Ranking seven arrangements of two electrons on three charges 2/3 at R = 4 bohr

Two electrons move in the continuum around fixed charges Z = 2/3, 2/3 and 2/3. In atomic units Ĥ is the sum of h = −∇²/2 − ΣZ/r for each electron and the Coulomb energies among the electrons and among the centres. With R = 4, the shapes are:
(a) X(1), X(2) and X(3) lie on a line in that order, with spacing R (D∞h)
(b) X(1), X(2) and X(3) lie on a line in that order, with spacings R and 5R/4 (C∞v)
(c) X(1), X(2) and X(3) lie on a line in that order, with spacings R and 3R/2 (C∞v)
(d) X(1), X(2) and X(3) lie on a line in that order, with spacings R and 2R (C∞v)
(e) X(1) and X(3) are each a distance R from X(2), at an angle of 90° (C2v, in the yz plane)
(f) X(1) and X(3) are each a distance R from X(2), at an angle of 120° (C2v, in the yz plane)
(g) X(1), X(2) and X(3) form an equilateral triangle of side R (D3h)
How are their lowest singlets and triplets ordered?

Bounds are rounded outwards (lower ones down, upper ones up). Widths come from the printed bounds.

Each shape's own Coulomb energy, and certified bounds on its lowest one-electron levels, are:

shape | centres' energy | lower bounds on the levels of h
(a) | 2·(4/9)/4 + (4/9)/8 ≈ 0.278 | 1σg −0.5709, 1σu −0.4677, 2σg −0.3862
(b) | (4/9)/4 + (4/9)/5 + (4/9)/9 ≈ 0.249 | 1σ −0.5395, 2σ −0.4423, 3σ −0.3859
(c) | (4/9)/4 + (4/9)/6 + (4/9)/10 ≈ 0.230 | 1σ −0.5202, 2σ −0.4168, 3σ −0.3799
(d) | (4/9)/4 + (4/9)/8 + (4/9)/12 ≈ 0.204 | 1σ −0.4984, 2σ −0.3827, 3σ −0.3605
(e) | 2·(4/9)/4 + (4/9)/5.657 ≈ 0.301 | 1a₁ −0.5970, 1b₂ −0.4749, 2a₁ −0.4283
(f) | 2·(4/9)/4 + (4/9)/6.928 ≈ 0.286 | 1a₁ −0.5812, 1b₂ −0.4728, 2a₁ −0.4036
(g) | 3·(4/9)/4 ≈ 0.333 | 1a₁′ −0.6358, 1e′ −0.4699, 1a₂″ −0.3258

The electrons' repulsion is positive, so filling those levels gives a lower bound, called bare. Bazley's bound restores part of the repulsion, by the Cauchy–Schwarz inequality 1/r₁₂ ≥ (Q r₁₂ Q)⁻¹ on a set Q of orbital pairs. Correlated Gaussians give the upper bound. If that lies below Bazley's bound ρ on the next level of the same symmetry (or a later one, if several are treated together), their residual, weighted by the inverse kinetic energy, gives a third lower bound (Temple and Lehmann). The lowest singlet has no node and so is totally symmetric, while for other spins the lower bounds are taken over every symmetry and Gaussians are tried in the likeliest. The leading configurations' weights are uncertified. Energies below include the centres' own, unrounded. Each enclosure's width is divided by the difference between the table's highest and lowest upper bounds, and braces group overlapping enclosures.

singlet | lowest found | bare | Bazley | best enclosure | width
(a) | ¹Σg⁺ (1σg)² 61% | −0.865 | −0.596 | [−0.59359308, −0.59359152] | 0.0020%
(b) | ¹Σ⁺ (1σ)² 42% | −0.830 | −0.578 | [−0.5748347, −0.5748060] | 0.038%
(c) | ¹Σ⁺ 1σ 3σ 37% | −0.811 | −0.565 | [−0.5630874, −0.5630570] | 0.040%
(d) | ¹Σ⁺ 1σ 3σ 81% | −0.794 | −0.554 | [−0.5531354, −0.5531197] | 0.021%
(e) | ¹A₁ (1a₁)² 77% | −0.894 | −0.610 | [−0.60598999, −0.60598504] | 0.0065%
(f) | ¹A₁ (1a₁)² 68% | −0.877 | −0.602 | [−0.59722645, −0.59722208] | 0.0057%
(g) | ¹A₁′ (1a₁′)² 86% | −0.939 | −0.634 | [−0.62947286, −0.62947145] | 0.0018%

So (g) < (e) < (f) < (a) < (b) < (c) < (d), with (g) the lowest of these by at least 0.02348146. Of 21 comparisons with the upper bounds, the bare bounds settle 0, Bazley's 21 and the best 21. Without the centres' energy the order is (g) < (e) < (f) < (a) < (b) < (c) < (d).

triplet | lowest found | bare | Bazley | best enclosure | width
(a) | ³Σu⁺ 1σg 1σu 90% | −0.761 | −0.579 | [−0.577676793, −0.577676048] | 0.0021%
(b) | ³Σ⁺ 1σ 2σ 84% | −0.733 | −0.569 | [−0.5662025, −0.5661908] | 0.033%
(c) | ³Σ⁺ 1σ 2σ 70% | −0.708 | −0.561 | [−0.55928683, −0.55927741] | 0.026%
(d) | ³Σ⁺ 1σ 3σ 78% | −0.678 | −0.554 | [−0.55268612, −0.55268097] | 0.014%
(e) | ³B₂ 1a₁ 1b₂ 94% | −0.772 | −0.567 | [−0.56525035, −0.56524670] | 0.010%
(f) | ³B₂ 1a₁ 1b₂ 92% | −0.768 | −0.577 | [−0.57350345, −0.57350138] | 0.0058%
(g) | ³E′ 1a₁′ 1e′ 95% | −0.773 | −0.544 | [−0.5418823, −0.5418681] | 0.040%

So (a) < (f) < (b) < (e) < (c) < (d) < (g), with (a) the lowest of these by at least 0.004172598. Of 21 comparisons with the upper bounds, the bare bounds settle 0, Bazley's 20 and the best 21. Without the centres' energy the order is (g) < (e) < (f) < (a) < (b) < (c) < (d).